Using the spin of an open shell in a 2-RDM bound: 7 electrons in 6 orbitals of the radical N#C[SiH2] with its N–C bond stretched to 2.35 Å

The radical CH₂NSi (SMILES N#C[SiH2]), with its N–C bond stretched from 1.16 to 2.35 Å. Bond lengths in Å: C–Si 1.82. We keep 7 electrons in 6 localized ROHF/def2-SVP orbitals of the doublet, and freeze the other 22. Filled in the mean field: 1 = s(N), 2 = σ(N–C), 3 = p(N). Half filled: 4 = π(C–Si). Empty: 5 = π*(C–Si), 6 = σ*(N–C).

H = Σ h_pq E_pq + ½ Σ (pq|rs)(E_pq E_rs − δ_qr E_ps), where E_pq = a_p†a_q + b_p†b_q, and a and b annihilate up and down electrons. Our bounds are for this finite model, defined by these rounded integrals, with h_pq = h_qp, (pq|rs) = (qp|rs) = (rs|pq) and all others zero. Repulsion integrals under 6 were replaced by their mean field. All energies are in millihartree.
h11 = −3727, h22 = −2595, h33 = −3280, h44 = −1416, h55 = −1550, h66 = −2702, h12 = −128, h14 = −1, h16 = −67, h23 = 1, h24 = −70, h26 = −602, h34 = 45, h35 = 67, h45 = −307, h46 = −103, h56 = −4
(11|11) = 698, (11|22) = 396, (11|33) = 666, (11|44) = 146, (11|55) = 187, (11|66) = 489, (22|22) = 420, (22|33) = 390, (22|44) = 249, (22|55) = 337, (22|66) = 453, (33|33) = 696, (33|44) = 149, (33|55) = 193, (33|66) = 474, (44|44) = 345, (44|55) = 337, (44|66) = 229, (55|55) = 468, (55|66) = 347, (66|66) = 530
(12|12) = 49, (13|13) = 135, (16|16) = 73, (23|23) = 16, (24|24) = 11, (25|25) = 14, (26|26) = 172, (36|36) = 22, (45|45) = 91, (46|46) = 6, (56|56) = 19
(11|12) = −14, (11|16) = −22, (11|24) = 20, (11|26) = 196, (11|34) = −18, (11|35) = −27, (11|45) = 38, (11|46) = 25, (22|12) = 29, (22|16) = 35, (22|24) = 7, (22|45) = 74, (22|46) = 11, (33|12) = 9, (33|16) = 8, (33|24) = 18, (33|26) = 179, (33|34) = −19, (33|35) = −28, (33|45) = 40, (33|46) = 24, (44|12) = 6, (44|16) = 14, (44|24) = −13, (44|26) = −70, (44|34) = 6, (44|35) = 8, (44|46) = −9, (55|12) = 12, (55|16) = 24, (55|26) = −124, (55|34) = 8, (55|35) = 14, (55|45) = 98, (66|12) = 23, (66|16) = 31, (66|24) = 12, (66|26) = 34, (66|35) = −6, (66|45) = 92, (66|46) = 17, (66|56) = −7
(12|16) = 59, (13|14) = −6, (13|15) = −9, (13|23) = 10, (13|36) = 12, (14|16) = 6, (16|45) = 8, (23|36) = 17, (24|26) = 10, (24|56) = −7, (25|46) = −7, (25|56) = −15, (26|34) = −11, (26|35) = −17, (26|45) = −40, (26|46) = 12, (46|56) = 8

How cheaply can we narrow the window on the energy E of the lowest doublet, and how much comes from its spin alone? The variational 2-RDM (two-electron reduced density matrix) lower bound, or bootstrap, is a semidefinite program. Its unknowns are the one- and two-body moments (expectation values), and it minimizes ⟨H⟩ under conditions that the true state meets. The moments that it finds, the minimizer, need not be those of any state. They can be taken real, and averaged over spin rotations. For an open shell, averaging over rotations makes the program smaller but the bound weaker. We start with the sum rules ⟨N⟩ = 7, ⟨E_pq N⟩ = 7⟨E_pq⟩ and ⟨S²⟩ = ¾, and with ⟨O†O⟩ ≥ 0 for every O that removes two electrons (the P condition), adds two (Q) or moves one (G). Our plan from the start is to take the state with Sz = S in place of the average over rotations. In the first step we compare that with some cheap conditions, and then we set a target for the gap. At each later step we try further conditions, going on to larger ones, up to a limit, if none gains much. We shortlist them by their results, and from that list keep the cheapest that meets the target, or else the cheapest that gains at least half as much as the best.

For orbital 1, say, α1 = a1†a1, β1 = b1†b1, α1′ = 1 − α1, n1 = E11, m1 = 2 − n1, q1 = n1 − 1, S1 is its spin, and z1, s1 and d1 project on zero, single and double occupation. A configuration lists the number of electrons in each orbital. The upper bound comes from a truncated configuration-interaction (CI) trial state, here CISD (up to two electrons moved from 222100), at −12382.14. Its main configurations, with their weights rounded down, are 222100 90.1%, 202102 8.1%, 212011 0.33%, 211111 0.23%, 112102 0.16%, 221110 0.15%. We build several such states with the help of full CI, which is affordable here, and pick one with a small error. Full CI also guides the search, by showing how much is left to gain. Numbers are computed in floating point unless they are called proved. Proved bounds are rounded outwards. Unproved energies and gains can be off by 1 in their last digit, as we round them so that they add up. Working uses the printed numbers, an expectation value given without working uses the unrounded moments, and a 0 may be a small number rounded.

Step 1. P, Q and G give −12389.52, which leaves a gap of 7.38. We show a few of the moments, rounded, in units of 10⁻⁴. We mostly pick ones that differ a lot from the trial state's, or that a test below depends on.
moment | meaning | trial state | minimizer
d5 | π*(C–Si) doubly occupied | 1 | 101
m3 | holes in p(N) | 78 | 643
q4 | excess electrons in π(C–Si) | −11 | 391
S2·S4 | spin correlation of σ(N–C) and π(C–Si) | 1 | 302
S2·S5 | spin correlation of σ(N–C) and π*(C–Si) | 10 | 33
S3·S5 | spin correlation of p(N) and π*(C–Si) | −29 | −140
E62 | an electron from σ(N–C) to σ*(N–C) | 288 | 457
Against the trial state, the minimizer changes the terms of H that move no electrons by +32.5. Among the others, it saves most on moving an electron from σ(N–C) to σ*(N–C) (−21.2).

In this step we search separately for inequalities that involve the total spin, and reserve up to two numbered tests for them, even if other kinds of test promise more. To find the other numbered tests, we scan thousands of simple inequalities and equations at the minimizer, and pick a few that it breaks, favouring short ones with a large estimated gain.

(1) While π*(C–Si) holds one electron, the other orbitals have spin 0 or 1, to make ½ in all. Then S5·S = ½(S² + S5² − (S − S5)²) is ¾ or −¼. So S5·S ≥ −¼ s5.
⟨S5·S⟩ = ⟨¾ s5 + S1·S5 + S2·S5 + S3·S5 + S4·S5 + S5·S6⟩ = ¾(177) + 1 + 33 + (−140) + (−101) + (−58) ≈ −132
⟨¼ s5 + S5·S⟩ = ¼(177) + (−132) ≈ −88, which is impossible. The trial state gives 43. Mixing in 88/131 ≈ 67% of the trial state would repair it, so alone it can close at most that much of the gap.

(2) Let T = S2 + S6, the spin of σ(N–C) and σ*(N–C), and R = S − T. They must couple to spin ½, so T·S = ½(S² + T² − R²) is 0 if T² = 0, and otherwise has these ranges: T² = ¾, −¼ to ¾; T² = 2, −½ to 1. So T² − T·S ≥ 0.
⟨T·R⟩ = ⟨S1·S2 + S2·S3 + S2·S4 + S2·S5 + S1·S6 + S3·S6 + S4·S6 + S5·S6⟩ = −10 + (−10) + 302 + 33 + (−8) + 3 + (−27) + (−58) = 225
With T·S = T² + T·R, ⟨T² − T·S⟩ = ⟨−T·R⟩ = −225, which is impossible. The trial state gives 24.

(3) An odd number of electrons in s(N) and π*(C–Si) leaves a net spin. With Y = m1 + 2 q4 + n5 − 1 and T = S1 + S5, Y + 2Tz is odd, so its square is at least 1, and averaging over rotations gives 3Y² + 4T² ≥ 3.
⟨Y²⟩ = ⟨5 − m1 − 4 q4 − n5 + 2 z1 − 4 s4 + 2 d5 + 4 m1q4 + 2 m1n5 + 4 q4n5⟩ = 50000 − 55 − 4(391) − 378 + 2(15) − 4(9518) + 2(101) + 4(14) + 2(13) + 4(−225) = 9345
⟨T²⟩ = ⟨¾ s1 + ¾ s5 + 2 S1·S5⟩ = ¾(25) + ¾(177) + 2(1) = 153.5
⟨3Y² + 4T² − 3⟩ = 3(9345) + 4(153.5) − 30000 = −1351, which is impossible. The trial state gives 692.

Erdahl's T1 condition is ⟨O†O + OO†⟩ ≥ 0 for any sum O of products of three annihilators. The three-body terms cancel. T2 is like T1, but for products of a creator followed by two annihilators. T2′ extends T2 by letting each of its two squares add its own single annihilators, on any of the same orbitals, to O. Braces limit O to some orbitals. Three sets in braces give the orbitals for each of O's three factors. Doublet or quartet limits O to that spin. We can ask that a few orbitals have a positive reduced density matrix, with only the electron numbers and spins that the other orbitals can complete. Its higher moments are new unknowns, shared with any other condition on those orbitals.
A condition's cost is its number of Lagrange multipliers: one for an equation or inequality, and r(r + 1)/2 for each spin block with r rows, which makes 2034 for P, Q and G. Its least eigenvalue is that of its matrix at the current minimizer, in the moments' units, with a row for each distinct product of operators. Its gain is the rise in the bound when we add it and solve again. A density matrix has a row for each allowed state. Higher moments are chosen to make the least eigenvalue as large as possible, even where kept conditions share them.
Instead of averaging over rotations, we can take the member |ψ⟩ of the multiplet with Sz = S. Its up and down moments are then separate unknowns, the sum rules say that N↑ − 4, N↓ − 3 and S₊ = Σ a_p†b_p annihilate it, and each block has one change in Sz instead of one spin.
To search for good orbitals for a type of condition, we estimate the gains of many choices, solve with up to three of the most promising, and list the best. Other candidates may just take the orbitals of a numbered test. In all we solve with 15 conditions, and list 11.
condition | cost | least eigenvalue | gain
(1) alone | 1 | – | 0.10
(2) alone | 1 | – | 0.23
(1) for every choice of orbitals | 6 | – | 0.11
(2) for every choice of orbitals | 15 | – | 0.24
T2′ on {2,4} | 81 | −218 | 0.09
density matrix of {1,4,5} | 104 | −4.8 | 0.23
(3) for every choice of orbitals | 120 | – | 0.13
quartet T1 | 210 | −78 | 0.57
quartet T2 on {2,3,4,5}†{2,5,6}{3,5,6} | 300 | −71 | 0.48
quartet T2 on {2,3,5,6} | 300 | −67 | 0.52
P, Q and G for Sz = S | 5772 | – | 3.56
Taking Sz = S gains most in this table, but we put a low cap on the others' cost. Adding all of T1 instead would gain 3.92 at a cost of 2695. As planned, we take Sz = S from now on, and the gap falls to 3.82. We set a target of 1.

Step 2.
moment | meaning | trial state | minimizer
m3 | holes in p(N) | 78 | 488
q4 | excess electrons in π(C–Si) | −11 | 203
α3 − β3 | spin density of p(N) | 35 | 363
α4 − β4 | spin density of π(C–Si) | 9909 | 9496
E62 | an electron from σ(N–C) to σ*(N–C) | 288 | 352

(4) X = q4 + n5, the electrons in π(C–Si) and π*(C–Si) less 1, takes integer values, so X² ≥ X.
⟨X⟩ = ⟨q4 + n5⟩ = 203 + 262 = 465
⟨X²⟩ = ⟨1 − α4 − β4 − α5 − β5 + 2 α4β4 + 2 α4α5 + 2 β4α5 + 2 α4β5 + 2 β4β5 + 2 α5β5⟩ = 10000 − 9849 − 354 − 160 − 102 + 2(272) + 2(31) + 2(42) + 2(65) + 2(1) + 2(27) = 411
⟨½X(X − 1)⟩ = ½(411) − ½(465) = −27, which is impossible. The trial state gives 8.3. So alone it can close at most 27/35.3 ≈ 76% of the gap.

(5) This tests the amplitude for moving two electrons from σ(N–C) and σ*(N–C) to π(C–Si) and π*(C–Si) with the T1 operators u = a4b4a5, v = a4a5b5 and w = a2a4b6, writing (u,v) for ⟨u†v + vu†⟩.
(u,u) = ⟨α4β4α5 + α4′β4′α5′⟩ = ⟨1 − α4 − β4 − α5 + α4β4 + α4α5 + β4α5⟩ = 10000 − 9849 − 354 − 160 + 272 + 31 + 42 = −18, which is already impossible
(v,v) = ⟨α4α5β5 + α4′α5′β5′⟩ = ⟨1 − α4 − α5 − β5 + α4α5 + α4β5 + α5β5⟩ = 10000 − 9849 − 160 − 102 + 31 + 65 + 27 = 12
(w,w) = ⟨α2α4β6 + α2′α4′β6′⟩ = ⟨α2′ − α2′α4 − α2′β6 + α4β6⟩ = 955 − 919 − 811 + 908 = 133
(u,v) = ⟨b5†b4 − b5†b4α4 − b5†b4α5⟩ = 113 − 126 − (−22) = 9
(u,w) = ⟨a5†b4†b6a2⟩ = 27
(v,w) = ⟨−a5†b5†b6a2⟩ = −12
For O = 5u − 2v − w, (O,O) = 25(−18) + 4(12) + 133 − 20(9) − 10(27) + 4(−12) = −767, which is impossible. The trial state gives 386.

Spin-resolved P, Q and G count only the part of O|ψ⟩ whose spin equals its Sz = M ≥ 0. With O′ = [S₊, O] and O″ = [S₊, O′], its squared norm is ⟨O†O⟩ − ⟨O′†O′⟩/(2M + 2) + ⟨O″†O″⟩/(2(2M + 2)(2M + 3)). The quadrupole sum rules say that all two-body operators of spin 2 have zero expectation in a doublet.
We solve with 16 conditions, and list 12.
condition | cost | least eigenvalue | gain
(4) alone | 1 | – | 0.08
density matrix of {4,5} | 26 | – | 0.08
quadrupole sum rules | 120 | – | 0.16
density matrix of {2,3,6} | 218 | – | 1.09
T1 on {2,4}{4,5}{5,6} | 292 | −38 | 0.17
density matrices of {2,3,6} and {2,4,6} | 436 | – | 1.12
T1 on {2,4,5,6} | 620 | −133 | 1.34
T2 on {2,6}†{3}{1,2,4,6} | 672 | −151 | 0.84
T2′ on {2,6}†{3}{1,2,6} | 744 | −148 | 0.78
spin-resolved P | 786 | −17 | 0.04
spin-resolved Q | 786 | −4.7 | 0.03
spin-resolved G | 3294 | −21 | 0.14
We keep the density matrix of {2,3,6}, and the gap falls to 2.73.

Step 3.
moment | meaning | trial state | minimizer
m3 | holes in p(N) | 78 | 325
q4 | excess electrons in π(C–Si) | −11 | 102
α3 − β3 | spin density of p(N) | 35 | 217
α4 − β4 | spin density of π(C–Si) | 9909 | 9641
E62 | an electron from σ(N–C) to σ*(N–C) | 288 | 424

(6) X = α4 + β4 + α5 − 1 takes integer values, so X(X − 1) ≥ 0.
⟨½X(X − 1)⟩ = ⟨1 − α4 − β4 − α5 + α4β4 + α4α5 + β4α5⟩ = 10000 − 9872 − 231 − 134 + 168 + 31 + 19 = −19, which is impossible. The trial state gives 12.1.

We solve with 13 conditions, and list 10.
condition | cost | least eigenvalue | gain
(6) for every choice of orbitals | 30 | – | 0.09
quadrupole sum rules | 120 | – | 0.12
T1 on {5}{2,4,5}{4,5,6} | 194 | −33 | 0.24
density matrix of {3,4,5} | 218 | – | 0.23
density matrices of {2,4,6} and {3,4,5} | 436 | – | 0.27
T2 on {2,3,6}†{4}{4,5,6} | 504 | −30 | 0.23
T1 on {2,4,5,6} | 620 | −40 | 0.55
spin-resolved P | 786 | −11 | 0.03
spin-resolved Q | 786 | −7.5 | 0.02
spin-resolved G | 3294 | −20 | 0.15
We keep T1 on {2,4,5,6}, and the gap falls to 2.18.

Step 4.
moment | meaning | trial state | minimizer
m3 | holes in p(N) | 78 | 279
s4 | π(C–Si) singly occupied | 9911 | 9773
α3 − β3 | spin density of p(N) | 35 | 184
α4 − β4 | spin density of π(C–Si) | 9909 | 9703
E62 | an electron from σ(N–C) to σ*(N–C) | 288 | 398
Against the trial state, the minimizer changes the terms of H that move no electrons by +10.57. Among the others, it saves most on moving an electron from σ(N–C) to σ*(N–C) (−7.22).

(7) In a doublet, the spins of π(C–Si) and π*(C–Si) are correlated equally along every axis, since S4·S5 − 3 S4z S5z has spin 2, which can't couple ½ to ½.
⟨S4·S5 − 3 S4z S5z⟩ = ⟨−½ α4α5 + ½ β4α5 + ½ α4β5 − a4†b5†b4a5 − ½ β4β5⟩ = −½(35) + ½(15) + ½(51) − 19 − ½(0) = −3.5, which is impossible.

We solve with 28 conditions, and list 12. From a long list like this one we also drop some at random, but never the best of all.
condition | cost | least eigenvalue | gain
quadrupole sum rules | 120 | – | 0.13
density matrices of {2,4,6} and {3,4,5} | 436 | – | 0.07
spin-resolved P | 786 | −10 | 0.04
spin-resolved Q | 786 | −5.3 | 0.01
T2′ on {3,4,5} | 1896 | −10 | 0.02
T2′ on {3,4,5}†{2,6}{1,2,6} | 2160 | −22 | 0.03
T1 on {2,3,4,5,6} | 2660 | −29 | 0.29
spin-resolved G | 3294 | −11 | 0.10
T2 on {2,4,6}†{2,4,5,6}{2,4,5,6} | 4764 | −12 | 0.07
all of T1 | 8610 | −44 | 0.48
T2′ on {2,4,5,6} | 9912 | −34 | 0.52
T2 on {2,3,4,5,6}†{4,5,6}{2,4,5,6} | 12060 | −34 | 0.33
We keep T1 on {2,3,4,5,6}, and the gap falls to 1.89.

Step 5.
moment | meaning | trial state | minimizer
m3 | holes in p(N) | 78 | 233
s4 | π(C–Si) singly occupied | 9911 | 9797
α3 − β3 | spin density of p(N) | 35 | 148
α4 − β4 | spin density of π(C–Si) | 9909 | 9754
E62 | an electron from σ(N–C) to σ*(N–C) | 288 | 375

We solve with 12 conditions, and list 10.
condition | cost | least eigenvalue | gain
quadrupole sum rules | 120 | – | 0.07
density matrix of {1,2,6} | 218 | – | 0.09
density matrices of all pairs | 390 | – | 0.00
spin-resolved P | 786 | −1.6 | 0.00
spin-resolved Q | 786 | −1.8 | 0.01
spin-resolved G | 3294 | −2.6 | 0.04
T1 on {4,6}{2,4,5,6}{1,2,3,5,6} | 3402 | −2.8 | 0.02
all of T1 | 8610 | −18 | 0.19
T2′ on {2,4,5,6} | 9912 | −19 | 0.32
T2′ on {2,3,4,5,6}†{2,3,4,6}{2,4,5,6} | 33350 | −45 | 0.96
We keep T2′ on {2,3,4,5,6}†{2,3,4,6}{2,4,5,6}, and the gap falls to 0.93.

That meets the target. All three spin-resolved conditions and the quadrupole sum rules, in place of our additions, would leave 3.45. Leaving out each addition in turn would lose 0.00, 0.00, 0.00 and 0.96. So T1 on {2,3,4,5,6}, the costliest that the target can spare, could now be dropped, which would save 2660 and leave a gap of 0.93. For comparison, P, Q and G for Sz = S would leave 1.73 with all of T1 at a cost of 8610, or 0.45 with all of T2′ at a cost of 109632.

For the conditions that we kept, the Lagrange multipliers write H as a constant plus terms with nonnegative expectation values (a sum-of-squares certificate, too long to print). Rounding them and the trial state, checking in exact arithmetic and rounding the result outwards proves −12383.08 ≤ E ≤ −12382.14.
Evaluating the certificate in the trial state shows where the remaining gap is, rounded so as to add up: 0.03 in P, 0.07 in Q, 0.35 in G, 0.01 in T1 on {2,3,4,5,6} and 0.47 in T2′ on {2,3,4,5,6}†{2,3,4,6}{2,4,5,6}. The other conditions have under 0.01 each. Full CI gives −12382.53, so 0.39 of the gap is the trial state's own error.